Lower bounds from smaller clusters, for charges (+2, −1, +1, −1, −1) of masses (10, 2, 1.5, 1, 1) in a plane

Five point charges move in a continuous plane, with H = Σ pᵢ²/2mᵢ + Σᵢ<ⱼ qᵢqⱼ/rᵢⱼ and ħ = 1. Particles 1 to 5 have charges +2, −1, +1, −1, −1 and masses 10, 2, 1.5, 1, 1. E is the bottom of the spectrum, at zero total momentum, with identical particles symmetric in space. Labels such as 12 name groups of particles. Bound E by splitting H.

Bounds are rounded outwards (lower ones down, upper ones up), with each ν in the sums over pairs rounded down. Gaps, and percentages of them, come from the printed numbers.

If H is split into pieces, E is at least the sum of their ground energies. An attraction −g/r with kinetic energy νk²/2, where the momentum k is conjugate to the separation, has the ground energy −2g²/ν. An isolated pair has ν = 1/mᵢ + 1/mⱼ:
attracting pairs | g | ν | energy alone
12 | 2 | 0.6 | −40/3
14, 15 | 2 | 1.1 | −80/11
23 | 1 | 7/6 | −12/7
34, 35 | 1 | 5/3 | −1.2

Drop the repulsions (13, 24, 25, 45) and divide each particle's kinetic energy equally among its attractions. Rounded down, the pairs get ν₁₂ = 0.2833; ν₁₄ = ν₁₅ = 8/15; ν₂₃ = 0.4722; ν₃₄ = ν₃₅ = 13/18, so E ≥ −2[4/0.2833 + 2 × 4/(8/15) + 1/0.4722 + 2 × 1/(13/18)] ≥ −68.013. Better, particle 1 gives all to 12; 2 gives all to 12; 3 gives 0.57 to 23, 0.22 to 34 and 0.21 to 35; 4 gives 0.76 to 14 and 0.24 to 34; 5 gives 0.76 to 15 and 0.24 to 35. Then ν₁₂ = 0.6; ν₁₄ = ν₁₅ = 0.76; ν₂₃ = ν₃₅ = 0.38; ν₃₄ = 0.3866, and E ≥ −2[4/0.6 + 2 × 4/0.76 + 2 × 1/0.38 + 1/0.3866] ≥ −50.086.

At zero total momentum p₁ can be eliminated, and any combination Σcₙpₙ with cⱼ − cᵢ = 1 (and c₁ = 0) is conjugate to the separation of i and j. A semidefinite program picks
k₁₂ = p₂ + 0.269p₃ + 0.127p₄ + 0.127p₅, ν₁₂ = 0.569
k₁₄ = 0.047p₂ + 0.173p₃ + p₄ + 0.065p₅, ν₁₄ = 0.938
k₁₅ = 0.047p₂ + 0.173p₃ + 0.065p₄ + p₅, ν₁₅ = 0.938
k₂₃ = −0.214p₂ + 0.786p₃ + 0.1p₄ + 0.1p₅, ν₂₃ = 0.526
k₃₄ = −0.03p₂ − 0.526p₃ + 0.474p₄ − 0.062p₅, ν₃₄ = 0.619
k₃₅ = −0.03p₂ − 0.526p₃ − 0.062p₄ + 0.474p₅, ν₃₅ = 0.619
To three decimals, Σνk² is 0.598p₂² + 0.765p₃² + 1.098p₄² + 1.098p₅² + 0.199p₂·p₃ + 0.201p₂·p₄ + 0.201p₂·p₅ + 0.199p₃·p₄ + 0.199p₃·p₅ + 0.2p₄·p₅, and twice the kinetic energy is 0.6p₂² + 0.767p₃² + 1.1p₄² + 1.1p₅² + 0.2p₂·p₃ + 0.2p₂·p₄ + 0.2p₂·p₅ + 0.2p₃·p₄ + 0.2p₃·p₅ + 0.2p₄·p₅. Unrounded, the latter minus the former is positive semidefinite. So E ≥ −2[4/0.569 + 2 × 4/0.938 + 1/0.526 + 2 × 1/0.619] ≥ −41.382.

A triple can also keep part of a repulsion. Each takes a positive part of the kinetic form, which fixes its three ν (rounded here, with their shares of the isolated values; the rest of each is spent in triples that lack that pair). Its energy is at least inf (hφ)/φ for its Hamiltonian h and any φ > 0 (Barta). Here log φ is a polynomial of 255 terms in compactified distances, and Bernstein expansions verify the infimum. With optimized shares:
124 (and likewise 125): potential −0.66/r₁₂ − 1.1/r₁₄ + 1/r₂₄, with ν₁₂ = 0.1902 (32%), ν₁₄ = 0.4929 (45%), ν₂₄ = 0.4707 (31%). Its pair 14 alone would have −4.910, and the triple is above −4.9937.
145: potential −0.56/r₁₄ − 0.56/r₁₅ + 0.68/r₄₅, with ν₁₄ = 0.3061 (28%), ν₁₅ = 0.3061 (28%), ν₄₅ = 0.3742 (19%). Its pair 14 alone would have −2.049, and the triple is above −2.0920.
123: potential −0.68/r₁₂ − 1/r₂₃ + 1.12/r₁₃, with ν₁₂ = 0.2187 (36%), ν₂₃ = 0.5119 (44%), ν₁₃ = 0.1283 (17%). Its pair 12 alone would have −4.229, and the triple is above −4.2935.
345: potential −0.33/r₃₄ − 0.33/r₃₅ + 0.32/r₄₅, with ν₃₄ = 0.3460 (21%), ν₃₅ = 0.3460 (21%), ν₄₅ = 0.0334 (1.7%). Its pair 34 alone would have −0.6295, and the triple is above −0.8079.
134 (and likewise 135): potential −0.34/r₁₄ − 0.67/r₃₄ + 0.44/r₁₃, with ν₁₄ = 0.2739 (25%), ν₃₄ = 0.6863 (41%), ν₁₃ = 0.1251 (16%). Its pair 34 alone would have −1.308, and the triple is above −1.4442.
No attraction goes to 234 or 235. So E ≥ −2 × 4.9937 − 2.0920 − 4.2935 − 0.8079 − 2 × 1.4442 ≥ −20.070.

From above, 300 correlated Gaussians give E ≤ −17.797, in ball arithmetic. Relative to that energy:
pieces | E ≥ | gap | seconds
pairs, equal shares | −68.013 | 282% | –
pairs, tuned shares | −50.086 | 181% | –
pairs, mixed momenta | −41.382 | 133% | 0.05
triples | −20.070 | 13% | 280
Thus −20.070 ≤ E ≤ −17.797, from the row for triples. Triples close 90% of the gap that pairs leave.

The rest is uncertified. The triples' own trial energies add up to −19.796, so up to about 12% of their gap comes from bounding them, and the rest from the splitting. With the repulsions dropped, the best triples would give about −39.7. In the Gaussian state the repulsion is 3.50 (13), 6.20 (24, 25) and 1.92 (45), or 49% of the pairs' gap of 23.585. Each triple's mean in that state exceeds its bound. The last column is the loss, relative to |E|, of the best splitting without that triple and its copies.
triple | mean | excess, over all copies | loss without it
124 (×2) | −4.6515 | 0.6844 | 33%
145 | −1.7784 | 0.3136 | 3.2%
123 | −3.9663 | 0.3272 | 12%
345 | −0.4195 | 0.3884 | 1.3%
134 (×2) | −1.1651 | 0.5582 | 11%

The relaxations' optimal ⟨1/r⟩, beside the Gaussian state's:
pairs | coupling | pairs' optimum | triples' optimum | Gaussians
12 | −2 | 14.1 | 11 | 12.4
13 | +2 | dropped | 1.9 | 1.75
14, 15 | −2 | 8.53 | 4.6 | 4.04
23 | −1 | 7.60 | 2.9 | 1.90
24, 25 | +1 | dropped | 2.6 | 3.10
34, 35 | −1 | 6.46 | 3.1 | 2.20
45 | +1 | dropped | 1.5 | 1.92